Carrying a lower bound's operators from one geometry to the next: the out-of-plane π electrons of formyl cyanide with its C3–N bond stretched to 1.75 Å

Formyl cyanide (C₂HNO, SMILES O=CC#N, with its heavy atoms numbered from the left), with its C3–N bond stretched from 1.14 to 1.75 Å. Bond lengths in Å: O–C2 1.20. We keep 4 electrons in 4 delocalized RHF/6-31G* orbitals, named by their main parts, and freeze the other 24. Filled in the mean field: 1 = p(O) + p(C2) + p(C3), 2 = p(O) − p(C3) − p(N). Empty: 3 = p(N), 4 = p(O) − p(C2) + p(C3).

Let a_p and b_p remove an up and a down electron from orbital p, and E_pq = a_p†a_q + b_p†b_q. Then H = Σ h_pq E_pq + ½ Σ (pq|rs) (E_pq E_rs − δ_qr E_ps) is defined by these rounded integrals, with h_pq = h_qp and (pq|rs) = (qp|rs) = (rs|pq). Any others are set to zero. That can drop small repulsion integrals. With that and the rounding, this H is only a model of the active space. Energies are in millihartree.
h11 = −1638, h22 = −1332, h33 = −947, h44 = −1166, h12 = −53, h13 = 22, h14 = −11, h23 = −160, h24 = −7, h34 = −123
(11|11) = 506, (11|22) = 316, (11|33) = 221, (11|44) = 451, (22|22) = 399, (22|33) = 324, (22|44) = 339, (33|33) = 540, (33|44) = 264, (44|44) = 471
(12|12) = 85, (13|13) = 31, (14|14) = 106, (23|23) = 84, (24|24) = 66, (34|34) = 74
(11|12) = 92, (11|13) = 20, (11|14) = 23, (11|23) = 82, (11|24) = 50, (11|34) = 99, (22|12) = −39, (22|13) = −13, (22|14) = 26, (22|23) = 35, (22|24) = −53, (22|34) = −22, (33|12) = −36, (33|13) = 13, (33|23) = −112, (33|24) = 3, (33|34) = −98, (44|12) = 31, (44|13) = −16, (44|14) = −35, (44|23) = 64, (44|24) = 11, (44|34) = 74
(12|13) = 39, (12|14) = 41, (12|23) = 15, (12|24) = 64, (12|34) = 51, (13|14) = 45, (13|23) = −9, (13|24) = 32, (13|34) = 3, (14|23) = 16, (14|24) = 20, (14|34) = −6, (23|24) = −14, (23|34) = 53, (24|34) = 32

E₀ is the lowest energy of this finite-basis H for 4 electrons with total spin 0. ⟨H⟩ is linear in the moments γ_pq = ⟨E_pq⟩ and Γ(pq|rs) = ⟨E_pq E_rs⟩ − δ_qr γ_ps, the spin-free one- and two-electron reduced density matrices (RDMs). As H is real, we can take the state to be real, with γ_pq = γ_qp and Γ(pq|rs) = Γ(rs|pq) = Γ(qp|sr). Minimizing ⟨H⟩ over all values of the moments that meet a chosen set of necessary conditions is a semidefinite program, and gives a lower bound (the variational 2-RDM method, or bootstrap).

Our operators are the excitations E_pq, the triplet excitations M_pq = √6 b_p†a_q, the singlet pairs S_pq = b_q a_p + b_p a_q, the triplet pairs T_pq = √6 a_q a_p, the hole pairs S† and T†, and c_p = √2 a_p and c†. The square roots only clear fractions. Averaging a state over all directions of its spin leaves γ and Γ unchanged, so we always do so, for trial states too. Then γ and Γ determine the averages of our operators' products. Normal ordering gives
⟨S_pq†S_rs⟩ = Γ(pr|qs) + Γ(ps|qr)
⟨T_pq†T_rs⟩ = Γ(pr|qs) − Γ(ps|qr)
For holes, add 2δ_pq w_rs + 2δ_rs w_pq − δ_ps w_rq − δ_rq w_ps to each Γ(pq|rs), where w = δ − γ.

The N-representability conditions that we impose are:
- Sum rules, two for the number of electrons and one for the total spin: Σ γ_pp = 4, Σ_r Γ(pq|rr) = 3γ_pq and Σ_r Γ(pr|rq) = 0.
- Box bounds: 0 ≤ γ_pp ≤ 2, 0 ≤ Γ(pp|qq) ≤ 4, and any other γ is within ±1 and Γ within ±2.
- ⟨A†A⟩ ≥ 0 for each single operator A above.
- The square O†O has ⟨O†O⟩ ≥ 0 for every real combination O of the operators in a chosen basis, so that their moment matrix ⟨A†B⟩ is positive semidefinite. It has a block for each type of operator, and the constant 1 counts as type E. Complete blocks give the P (S, T), Q (S†, T†) and G (E, M) conditions.

This H is small enough to diagonalize, so we do that first. To make a trial state, we take the main kets of the exact lowest state, and optimize and round their amplitudes. This trial state, which we don't normalize, gives an upper bound. In its kets, pq creates the singlet pair a_p†b_q† + a_q†b_p†, and pp creates a_p†b_p†.
ψ = 200|11 22⟩ − 37|11 33⟩ − 28|11 23⟩ − 22|22 44⟩ + 13|12 34⟩ − 12|11 44⟩ − 12|22 34⟩ + 7|11 34⟩ − 7|22 33⟩ + 6|14 23⟩ + 6|33 44⟩ − 5|14 22⟩ + 5|23 44⟩ + 4|12 44⟩
Its energy is U ≈ −3986.820, and its correlation energy, counted from its first ket, is 46. The orbitals hold 1.95, 1.88, 0.12 and 0.05 electrons. By the gap we mean U minus the lower bound, and by a gain or loss a rise or fall of the lower bound. We also solve with complete blocks beforehand, and use that bound and E₀ to judge our progress and decide when to stop.

We start with the operators that act only within orbitals {1, 4}:
Block E: 1, E11, E14, E41, E44
Block M: M11, M14, M41, M44
Block S: S11, S14, S44
Block S†: S11†, S14†, S44†
Block T: T14
Block T†: T14†
Block c: c1, c4
Block c†: c1†, c4†
The bound is then −11596.

At each step we look for single operators or small groups that would rule out the current minimizer, and shortlist them, mainly by cheap estimates that use ψ. We try each candidate by solving again, and keep the one that raises the bound most per operator. Those that we show or work through are picked afterwards: the winner, and a sample that favours large gains and violations. Choices are made before rounding, and ties or very near ties are broken arbitrarily. Gains, losses and computed bounds follow from the rounded gaps, so a very small gain or loss shows as zero. Moments, matrix entries, weights and other diagnostics are each rounded from unrounded values, so they can disagree in the last digits, or show as zero when small. Numbers are computed in floating point unless they are called proved. Proved bounds are rounded outwards, and the windows between them come from the printed numbers, as do percentages. By the minimizer we mean the optimal moments, taken near their analytic centre if they aren't unique.

The dual solution is a certificate: it writes ⟨H⟩ as the bound plus nonnegative terms, such as weighted squares. A term's slack is its value in ψ, so the slacks add up to the gap and show where the bound, or ψ, falls short. In a tight certificate, an operator's square can therefore have a large weight only if the operator nearly annihilates ψ. A certificate's split into squares isn't unique, so squares that we quote in different places can come from different splits. In tables, O combines the new operators, and perhaps some already in the basis, so that its square has a negative average at the minimizer.

Step 1. The gap is 7609. We try 45 candidates, and show 10.
Slack in each block or other part of the certificate, leaving out any that rounds to zero: box bounds 7564, single operators 33, E 1, M 3, S 2, S† 4, T 1, T† 1.
Terms with most slack, taking at most one from each block: 332(2 − Γ(23|33)) has 649; 288(2 − Γ(33|34)) has 577.
The off-diagonal moments that lower the minimizer's energy most, relative to ψ, are Γ(23|33) = 2 (0.05 in ψ; coefficient −224 in ⟨H⟩, counting every term with this moment), Γ(33|34) = 2 (−0.01 in ψ; coefficient −196 in ⟨H⟩) and Γ(11|34) = −2 (−0.03 in ψ; coefficient 198 in ⟨H⟩).
add | O | ⟨O†O⟩ | in ψ | gain
E21 | E14 + E21 | −4.0 | 0.13 | 1040
E23 | E14 + E23 | −4.0 | 0.20 | 684
E43 | E14 − E43 | −4.0 | 0.16 | 1023
M13, M23 | M11 − M13 − M23 | −36 | 0.3 | 2222
M23 | M11 − M23 | −12 | 0.2 | 931
M32 | M11 − M32 + M44 | −18 | 5.6 | 697
M43 | M11 − M43 | −12 | 0.3 | 1003
S23 | S14 + S23 | −8.0 | 0.09 | 529
S12† | S12† + S14† | −8.0 | 0.02 | 774
S34† | S14† − 0.8 S34† | −5.1 | 1.2 | 384
We keep M13 and M23.

Steps 2 to 22, showing only what we keep:
step | gap | add | O | ⟨O†O⟩ | in ψ | gain
2 | 5387 | M22 | M22 + 0.7 M13 − 0.7 M14 | −17 | 0.1 | 897
3 | 4490 | M21 | M21 + M22 | −17 | 0.5 | 945
4 | 3545 | M34 | M34 − 0.7 M13 − 0.7 M44 | −17 | 0.2 | 780
5 | 2765 | M24 | M13 − M24 | −10 | <0.1 | 739
6 | 2026 | M42 | M42 − 0.8 M34 + 0.7 M23 | −17 | 5.5 | 660
7 | 1366 | M12 | M12 − 0.7 M23 − 0.6 M21 | −14 | 0.4 | 319
8 | 1047 | S33† | S33† + 0.8 S44† | −5.4 | 6.2 | 224
9 | 823 | S22† | S33† + 0.8 S22† | −5.3 | 2.7 | 264
10 | 559 | E34 | E34 + 0.8 E44 − 1.3 | −1.3 | 1.7 | 179
11 | 380 | M31 | M23 + M31 | −8.8 | 5.7 | 85
12 | 295.1 | E24 | E24 + 0.7 E11 − 0.5 | −1.1 | 0.80 | 81.3
13 | 213.8 | S23, S33, S34 | S33 − 0.7 S23 − 0.5 S34 | −1.7 | 0.05 | 97.7
14 | 116.1 | S22 | S33 + 0.9 S44 + 0.7 S22 | −1.0 | 0.85 | 21.9
15 | 94.2 | M32 | M14 − 0.6 M32 | −0.57 | 1.7 | 17.6
16 | 76.6 | E21 | E34 + 0.9 E21 | −0.61 | 0.068 | 21.6
17 | 55.0 | S12, S13, S24 | S24 + 0.9 S13 + 0.8 S14 + 0.5 S12 | −0.53 | 0.25 | 28.3
18 | 26.67 | E31 | E24 + 0.4 E14 + 0.3 E31 | −0.082 | 0.083 | 2.16
19 | 24.51 | E12 | E12 + 0.7 E34 | −0.081 | 0.061 | 5.80
20 | 18.71 | E13, E42 | E13 + 0.8 E24 + 0.3 E42 + 0.2 E31 | −0.12 | 0.079 | 8.51
21 | 10.20 | E43 | E12 + 0.8 E43 + 0.7 E11 + 0.5 E44 − 1.3 | −0.020 | 0.051 | 2.03
22 | 8.17 | M43 | M34 + 0.9 M44 + 0.7 M43 | −0.067 | 0.094 | 1.52

With 28 operators added, the gap is 6.65. We stop here to keep the program small. The gap misses our target of 6.59 by a factor of about 1.009, so we loosen our targets for the later geometries by that factor. We try removing each operator in turn, and drop S14, S14†, T14, T14†, c1, c4, c1† and c4†, which add little. The gap is then 6.88.

The sum-of-squares certificate for the conditions that we chose, rounded to rational numbers and verified in exact arithmetic, proves E₀ ≥ −3993.70. These are some of its main squares:
weight | operator | slack
138 | E11 + 0.8 E44 + 0.57 E24 − 2.01 + … | 1.4
130 | E14 + 0.3 E12 + 0.29 E24 + 0.27 E13 + … | 0.8
95 | S33 − 0.86 S23 − 0.65 S34 + 0.28 S24 + … | 0.3
40 | M14 + 0.42 M13 − 0.36 M22 + 0.34 M34 + … | 0.7
Since E14 puts an electron into the nearly full orbital 1, it nearly annihilates ψ, and its square averages to only 0.035 there.
Since S33 takes an electron from the nearly empty p(N), it nearly annihilates ψ, and its square averages to only 0.13 there.

With the trial state, we have proved −3993.70 ≤ E₀ ≤ −3986.81, a window of 6.89, or 15% of ψ's correlation energy. Our earlier diagonalization gave E₀ ≈ −3987.25, so the lower bound is off by 6.45 and the upper by 0.44.

The next geometry: the out-of-plane π electrons of formyl cyanide with its C3–N bond stretched to 2.00 Å. We number each geometry's orbitals to match the last as well as we can, by their names, integrals and mean-field density, and carry each operator over by those numbers. H now has these integrals:
h11 = −1646, h22 = −1340, h33 = −828, h44 = −1196, h12 = −56, h13 = 19, h14 = −5, h23 = −153, h24 = −34, h34 = −94
(11|11) = 507, (11|22) = 331, (11|33) = 177, (11|44) = 467, (22|22) = 408, (22|33) = 275, (22|44) = 348, (33|33) = 622, (33|44) = 204, (44|44) = 497
(12|12) = 91, (13|13) = 15, (14|14) = 112, (23|23) = 58, (24|24) = 71, (34|34) = 33
(11|12) = 93, (11|13) = 15, (11|14) = 23, (11|23) = 68, (11|24) = 67, (11|34) = 68, (22|12) = −37, (22|13) = −14, (22|14) = 27, (22|23) = 48, (22|24) = −51, (22|34) = −8, (33|12) = −36, (33|13) = 12, (33|23) = −114, (33|24) = −15, (33|34) = −77, (44|12) = 35, (44|13) = −11, (44|14) = −41, (44|23) = 63, (44|24) = 29, (44|34) = 58
(12|13) = 31, (12|14) = 48, (12|23) = 6, (12|24) = 71, (12|34) = 34, (13|14) = 31, (13|23) = −7, (13|24) = 23, (13|34) = 3, (14|23) = 10, (14|24) = 21, (14|34) = −4, (23|24) = −6, (23|34) = 27, (24|34) = 30

As before, we first diagonalize H, solve with complete blocks, and make a trial state:
ψ = 200|11 22⟩ − 26|11 23⟩ − 25|11 33⟩ − 23|22 44⟩ − 14|11 44⟩ − 11|13 24⟩ − 9|22 34⟩ − 6|14 22⟩ + 5|12 44⟩ − 5|14 23⟩ + 5|23 44⟩ + 4|11 34⟩ + 4|33 44⟩ − 3|22 33⟩
Its energy is U ≈ −3948.003, and its correlation energy, counted from its first ket, is 33. The orbitals hold 1.95, 1.92, 0.08 and 0.05 electrons.

With the same 41 operators, the bound is −3954.26 and the gap is 6.26. This is what removing some of them would lose, for the last H and for this one:
operator | loss before | loss now
E34 | 8.92 | 2.61
E42 | 5.08 | 4.91
E43 | 3.23 | 1.98
E44 | 28.1 | 29.7
M13 | 2.37 | 1.80
S11 | 0.98 | 0.80

If a square averages to −v at the minimizer, forcing it up to zero should raise the bound by about kv²/2, where k is its stiffness. A new operator often gains more than that, since it allows other squares too. One extra solve gives the stiffness of every square: 1/k = gᵀ(∇²Φ)⁻¹g, where g is the gradient of that average with respect to the independent moments, and Φ = −μ Σ log det is the interior-point solver's barrier, summed over the blocks and scalar inequalities, at the central path's point with μ = gap/200. These estimates can be a poor guide, so we leave them out at steps where box bounds account for much of the gap.

Step 1. The gap is 6.26. We try 20 candidates, and show 10.
Slack by part: single operators 0.3, E 2.6, M 2.1, S 1.1, S† 0.2.
Terms with most slack: the square of E11 + 0.78 E44 + 0.78 E24 − 2 + … with weight 111 has 1.6; the square of M44 − 0.96 M14 + 0.78 M22 − 0.74 M11 + … with weight 10 has 1.3; the square of S44 + 0.64 S33 + 0.32 S24 − 0.25 S23 + … with weight 47 has 0.8.
(a) The minimizer has Γ(14|14) = −0.26 (−0.23 in ψ; coefficient 112 in ⟨H⟩) and Γ(13|14) = −0.106 (−0.084 in ψ; coefficient 62 in ⟨H⟩). For A = S11†, B = S44† and C = S34†,
⟨A†A⟩ = 4 − 4γ11 + 2Γ(11|11) = 0.0936
⟨A†B⟩ = 2Γ(14|14) = −0.529, ⟨B†B⟩ = 4 − 4γ44 + 2Γ(44|44) = 3.83
⟨A†C⟩ = 2Γ(13|14) = −0.212, ⟨B†C⟩ = −2γ34 + 2Γ(34|44) = 0.00, ⟨C†C⟩ = 2 − γ33 − γ44 + Γ(33|44) + Γ(34|43) = 1.87
So O = A + 0.14B + 0.1C has ⟨O†O⟩ = −0.0032, against 0.0041 in ψ.
Adding S34† would give the enlarged matrix the lowest eigenvalue −0.011, whose eigenvector's square has stiffness 3700, which suggests a gain of 0.22. It gains 0.25.
(b) The minimizer has γ44 = 0.073 (0.053 in ψ). For A = S14† and B = S44†,
⟨A†A⟩ = 2 − γ11 − γ44 + Γ(11|44) + Γ(14|41) = 0
⟨A†B⟩ = −2γ14 + 2Γ(14|44) = 0.16, ⟨B†B⟩ = 4 − 4γ44 + 2Γ(44|44) = 3.83
So O = A − 0.04B has ⟨O†O⟩ = −0.0067, against 0.0047 in ψ.
Adding S14† would give eigenvalue −0.0071 and stiffness 19000, so we expect 0.48. It gains 0.53.
(c) The minimizer has Γ(23|32) = 0.035 (0.020 in ψ; coefficient 58 in ⟨H⟩), Γ(13|42) = 0.026 (0.015 in ψ; coefficient 46 in ⟨H⟩), Γ(22|33) = 0.040 (0.049 in ψ), Γ(11|44) = 0.037, Γ(12|43) = −0.018 and Γ(14|41) = −0.020. For O = T23 + 0.6 T14,
⟨O†O⟩ = [Γ(22|33) − Γ(23|32)] + 0.36[Γ(11|44) − Γ(14|41)] + 1.2[Γ(12|43) − Γ(13|42)] = 0.005 + 0.021 − 0.053 = −0.027, against 0.0085 in ψ.
Adding T14 and T23 would give eigenvalue −0.020 and stiffness 1400, so we expect 0.28. They gain 0.30.
Gains from other candidates: E23 → 0.08; E33 → 0.18; S12† → 0.07; T23 and T24 → 0.26; T13† and T14† → 0.26; T13†, T14† and T23† → 0.76; T14† and T23† → 0.30.
We keep S14†. To see why S14† and S44† go together, note that S14†|14 22⟩ = −S44†|11 22⟩. These kets have amplitudes −6 and 200 in ψ, so they cancel in S14† − 0.03 S44†. Its square averages to 0.0042 in ψ, against 0.0075 for S14† alone. The new certificate has S14† in the square of S14† + 0.05 S11† − 0.03 S44† + …, with weight 107, and its cross terms with S14† supply 22 of the coefficient 46 of Γ(11|14) in ⟨H⟩.

With 1 operator added, the gap is 5.73. We stop here, because the gap meets our loosened target of 6.23, and it meets the original one of 6.17 too. Complete blocks would leave 3.32. We try removing each operator in turn, but drop none.

The sum-of-squares certificate for the conditions that we chose, rounded to rational numbers and verified in exact arithmetic, proves E₀ ≥ −3953.74. These are some of its main squares:
weight | operator | slack
140 | S33 − 0.56 S23 − 0.47 S34 + 0.1 S44 + … | 0.2
103 | E11 + 0.8 E44 + 0.75 E24 − 2 + … | 1.4
57 | M14 − 0.33 M22 + 0.25 M13 + 0.22 M23 + … | 0.8
53 | S44 + 0.38 S34 + 0.17 S23 + 0.16 S11 + … | 0.6
Note that S44|22 44⟩ = S11|11 22⟩. These kets have amplitudes −23 and 200 in ψ, so they cancel in S44 + 0.12 S11. Its square averages to 0.024 in ψ, against 0.077 for S44 alone.

With the trial state, we have proved −3953.74 ≤ E₀ ≤ −3948.00, a window of 5.74, or 17% of ψ's correlation energy. Our earlier diagonalization gave E₀ ≈ −3948.28, so the lower bound is off by 5.46 and the upper by 0.28.

The next geometry: the out-of-plane π electrons of formyl cyanide with its C3–N bond stretched to 2.40 Å. The orbitals are now 1 = p(O) + p(C2) + p(C3), 2 = p(O) − p(C3), 3 = p(N), 4 = p(O) − p(C2) + p(C3). H now has these integrals:
h11 = −1665, h22 = −1372, h33 = −680, h44 = −1220, h12 = −58, h13 = 10, h14 = −1, h23 = −102, h24 = −58, h34 = −53
(11|11) = 512, (11|22) = 349, (11|33) = 138, (11|44) = 470, (22|22) = 432, (22|33) = 203, (22|44) = 367, (33|33) = 698, (33|44) = 155, (44|44) = 508
(12|12) = 99, (13|13) = 4, (14|14) = 113, (23|23) = 18, (24|24) = 80, (34|34) = 8
(11|12) = 95, (11|13) = 8, (11|14) = 24, (11|23) = 40, (11|24) = 80, (11|34) = 34, (22|12) = −37, (22|13) = −9, (22|14) = 27, (22|23) = 39, (22|24) = −49, (33|12) = −29, (33|13) = 7, (33|14) = 2, (33|23) = −74, (33|24) = −26, (33|34) = −41, (44|12) = 29, (44|13) = −6, (44|14) = −46, (44|23) = 40, (44|24) = 42, (44|34) = 29
(12|13) = 17, (12|14) = 53, (12|24) = 78, (12|34) = 16, (13|14) = 15, (13|23) = −2, (13|24) = 12, (14|23) = 5, (14|24) = 17, (14|34) = −2, (23|24) = −2, (23|34) = 7, (24|34) = 18

As before, we first diagonalize H, solve with complete blocks, and make a trial state:
ψ = 200|11 22⟩ − 21|22 44⟩ − 18|11 44⟩ − 7|11 23⟩ − 5|11 33⟩ + 5|12 44⟩ − 5|13 24⟩ − 5|14 22⟩ − 4|22 34⟩ − 2|14 23⟩ + 2|23 44⟩
Its energy is U ≈ −3953.611, and its correlation energy, counted from its first ket, is 22. The orbitals hold 1.97, 1.98, 0.01 and 0.04 electrons.

With the same 42 operators, the bound is −3958.16 and the gap is 4.55. This is what removing some of them would lose, for the last H and for this one:
operator | loss before | loss now
E13 | 2.75 | 1.10
E21 | 3.96 | 2.95
E41 | 1.76 | 0.96
E42 | 5.17 | 3.50
M11 | 0.46 | 1.49
M31 | 0.59 | 0.81
M32 | 0.96 | 0.38
M41 | 3.36 | 3.52
S22 | 6.84 | 3.07

Step 1. The gap is 4.55. We try 20 candidates, and show 8.
Slack by part: E 2.20, M 1.28, S 0.65, S† 0.42.
Terms with most slack: the square of E24 + 0.99 E11 + 0.73 E44 − 1.94 + … with weight 72 has 2.0; the square of M14 − 0.47 M22 + 0.37 M11 − 0.27 M21 + … with weight 55 has 0.9; the square of S44 + 0.64 S33 − 0.31 S34 + 0.13 S22 + … with weight 53 has 0.41.
add | lowest eigenvector of the enlarged matrix | eigenvalue −v | eigenvector's square in ψ | k | kv²/2 | gain
E22 | 0.5 E14 + 0.5 E12 − 0.2 E22 + 0.5 + … | −0.00045 | 0.0043 | 12000 | <0.01 | 0.01
S14 | 0.7 S33 − 0.6 S14 + 0.3 S44 − 0.2 S34 + … | −0.019 | 0.0077 | 580 | 0.10 | 0.26
S12† | 0.7 S14† + 0.5 S12† + 0.3 S11† + 0.2 S22† + … | −0.0086 | 0.0022 | 6400 | 0.24 | 0.36
S12†, S24†, S34† | 0.7 S11† + 0.6 S12† + 0.3 S24† + 0.3 S14† + … | −0.019 | 0.0027 | 2800 | 0.51 | 1.40
S12†, S34† | 0.7 S11† + 0.6 S12† + 0.4 S14† + 0.2 S22† + … | −0.016 | 0.0024 | 4300 | 0.55 | 1.01
S24† | 0.9 S14† − 0.4 S24† − 0.3 S11† − 0.06 S44† + … | −0.0016 | 0.00083 | 6300 | 0.01 | 0.02
T23, T24 | 0.9 T23 − 0.4 T24 | −0.0057 | 0.0068 | 1400 | 0.02 | 0.02
T13†, T14† | 0.9 T14† + 0.4 T13† | −0.0057 | 0.0068 | 1400 | 0.02 | 0.02
We keep S12† and S34†.

With 2 operators added, the gap is 3.54. We stop here, because the gap meets our loosened target of 4.15, and it meets the original one of 4.11 too. Complete blocks would leave 2.124. We try removing each operator in turn, and drop M42, which adds little. The gap is then 3.59.

The sum-of-squares certificate for the conditions that we chose, rounded to rational numbers and verified in exact arithmetic, proves E₀ ≥ −3957.21. These are some of its main squares:
weight | operator | slack
78 | S44 − 0.13 S13 + 0.11 S11 + 0.1 S22 + … | 0.33
68 | E24 + 0.74 E11 + 0.63 E44 − 1.46 + … | 1.38
61 | S11† + 0.49 S22† + 0.45 S12† + 0.18 S44† + … | 0.09
42 | M14 − 0.52 M22 + 0.44 M44 + 0.27 M11 + … | 0.49
Note that S44|22 44⟩ = S11|11 22⟩. These kets have amplitudes −21 and 200 in ψ, so they cancel in S44 + 0.1 S11. Its square averages to 0.037 in ψ, against 0.080 for S44 alone.

With the trial state, we have proved −3957.21 ≤ E₀ ≤ −3953.61, a window of 3.60, or 16% of ψ's correlation energy. Our earlier diagonalization gave E₀ ≈ −3953.84, so the lower bound is off by 3.37 and the upper by 0.23.

Here is a summary, with the gap that each H has if we give it the final basis, or complete blocks:
C3–N in Å | gap at first | added | dropped | kept | gap then | with the final basis | with complete blocks
1.75 | 7609 | 28 | 8 | 41 | 6.88 | 6.43 | 3.53
2 | 6.26 | 1 | 0 | 42 | 5.73 | 5.25 | 3.32
2.4 | 4.55 | 2 | 1 | 43 | 3.59 | 3.59 | 2.124